A moment bootstrap for the spinless model with two repulsions on the honeycomb lattice at n = 3/8

Spinless fermions move on an infinite two-dimensional lattice with sites A and B in each cell. Each cell's bonds, with the far end's cell offset in brackets, are of two types:
  α: A–B, B–A(1,0), B–A(0,1), with t = 1, V = 2
  β (farther pairs): A–A(1,0), B–B(1,0), A–A(0,1), B–B(0,1), A–A(1,−1), B–B(1,−1), with t = 0, V = 1
Each site has nine bonds.

  H = Σ_bonds [−t T_ij + V n_i n_j],

with T_ij = c†_i c_j + h.c. and n_i = c†_i c_i. There are n = 3/8 fermions per site, or 3/4 per cell, and e is the ground-state energy per site. Which families of operators raise the lower bound on e most?

Bounds on e are rounded outwards (lower ones down, upper ones up), and a tiny safety margin can shift even round values. Gaps and percentages come from the rounded bounds.

For any operators O_a, the matrix ⟨O_a† O_b⟩ is positive semidefinite. The expectation values (moments) of a ground state averaged over the symmetries of H obey this. So the least energy of all symmetric moments that do, and that have the given density, is a lower bound, which a sum of squares certifies. Sites are named by position, so B10 is site B of cell (1,0). The equation of motion
  [c(A11), H] = −[c(B01) + c(B10) + c(B11)] + [n(A01) + n(A02) + n(A10) + n(A12) + n(A20) + n(A21)] c(A11) + 2 [n(B01) + n(B10) + n(B11)] c(A11)
suggests which O to try.

Positive density matrices on single bonds, kept throughout, give e ≥ −1.1251. At that optimum the amplitudes g = ⟨c†_i c_j⟩ around a site have Σg² = 3 × 0.375² + 6 × 0.000² ≈ 0.422, above Pauli's limit ⟨n⟩(1 − ⟨n⟩) = 0.375 × 0.625 ≈ 0.234. Operators are taken from windows: those of radius 0 to 3, counted in bonds, around the sites A00 A01 hold 2, 15, 40 and 77 sites. Taking as O every c_i and c†_i in the largest window gives −0.7024. With windows of radius 0, 1, 2 and 3 this bound is −1.1251, −0.7253, −0.7069 and −0.7024.

Upper bounds come from trial states. Uncorrelated sites, filled at random, have energy 0.84375. A Hartree–Fock state in a doubled cell (densities that differ by up to 0.20 on equivalent sites) gives e ≤ −0.0309. Separate strips holding 22/27 of the bonds, in matrix-product states of bond dimension 50, give e ≤ −0.0232. A gap is the distance from a lower bound to −0.0309, relative to the energy 0.84375 + 0.0309 ≈ 0.8747 gained over the uncorrelated sites.

Each round now tries every remaining family and keeps the best. One-site operators fill the window of radius 2, and the others that of radius 1, which has 41 bonds. Here a pair i, j is a bond; l is two bonds from i; ñ_i = n_i − ½. Adjoints are included. The 6-site ρ is the density matrix of the sites B00 A01 B01 A10 B10 A11. A ground state also has ⟨[H, O]⟩ = 0, which is tried for number-conserving O of low degree whose equation needs no new moments. Trials above a size limit were skipped. Each entry is the rise of the rounded lower bound, in percent of the distance 0.6715 from −0.7024 to the upper bound, and 0 stands for anything under 0.05.
family | new moments at first | round 1 | round 2 | round 3
{n_i, c†_i c_j} | 249 | 80.7 | 2.0 | kept
c_i c_j | 83 | 51.6 | 0 | 0.2
ñ_i c_j | 499 | 82.4 | kept | kept
c†_i c_l | 333 | 0 | 0 | 1.8
c_i c_l | 194 | 0 | 0 | 0
ñ_i c_l | 1011 | 49.8 | not tried | not tried
6-site ρ | 61 | 58.5 | 0.1 | 0.1
⟨[H, O]⟩ = 0 | 0 | no equations | 0 | 0.1
Once {n_i, c†_i c_j} is in, the gain from c†_i c_l grows from 0% to 1.8%. Most of what {n_i, c†_i c_j} offered in round 1 is also supplied by ñ_i c_j. Most of what 6-site ρ offered in round 1 is also supplied by ñ_i c_j.

In the ladder each row adds to those above it. The last columns are some uncertified means at one optimum. Sums and limits use their unrounded values.
added | moments | largest matrix | seconds for this solve alone | lower bound | gap | T_ij on α | n_i n_j on α | n_i n_j on β | Σg² | Pauli's limit
bonds only | 5 | 2 | <0.1 | −1.1251 | 125% | 0.750 | 0.000 | 0.000 | 0.422 | 0.234
c_i | 50 | 77 | 0.2 | −0.7024 | 77% | 0.468 | 0.000 | 0.000 | 0.181 | 0.234
ñ_i c_j | 549 | 159 | 2 | −0.1494 | 14% | 0.442 | 0.061 | 0.110 | 0.157 | 0.234
{n_i, c†_i c_j} | 779 | 159 | 3 | −0.1360 | 12% | 0.443 | 0.060 | 0.116 | 0.159 | 0.234
c†_i c_l | 1399 | 217 | 7 | −0.1241 | 11% | 0.440 | 0.062 | 0.117 | 0.157 | 0.234

From the bound −0.1241 after round 3, leaving out {n_i, c†_i c_j} costs 0.0253; c_i costs 0.0158; ñ_i c_j costs 0.0143; c†_i c_l costs 0.0119.

The gap 0.0932 of the best bound splits among the terms of H by the difference of their uncertified means:
term | coefficient per site | mean in the bound | in the best trial state | part of the gap
T_ij on α bonds | −1.5 | 0.4401 | 0.4556 | −0.023
n_i n_j on α bonds | 3 | 0.0620 | 0.0831 | 0.063
n_i n_j on β bonds | 3 | 0.1168 | 0.1344 | 0.053

Result: −0.1241 ≤ e ≤ −0.0309, a gap of 11%.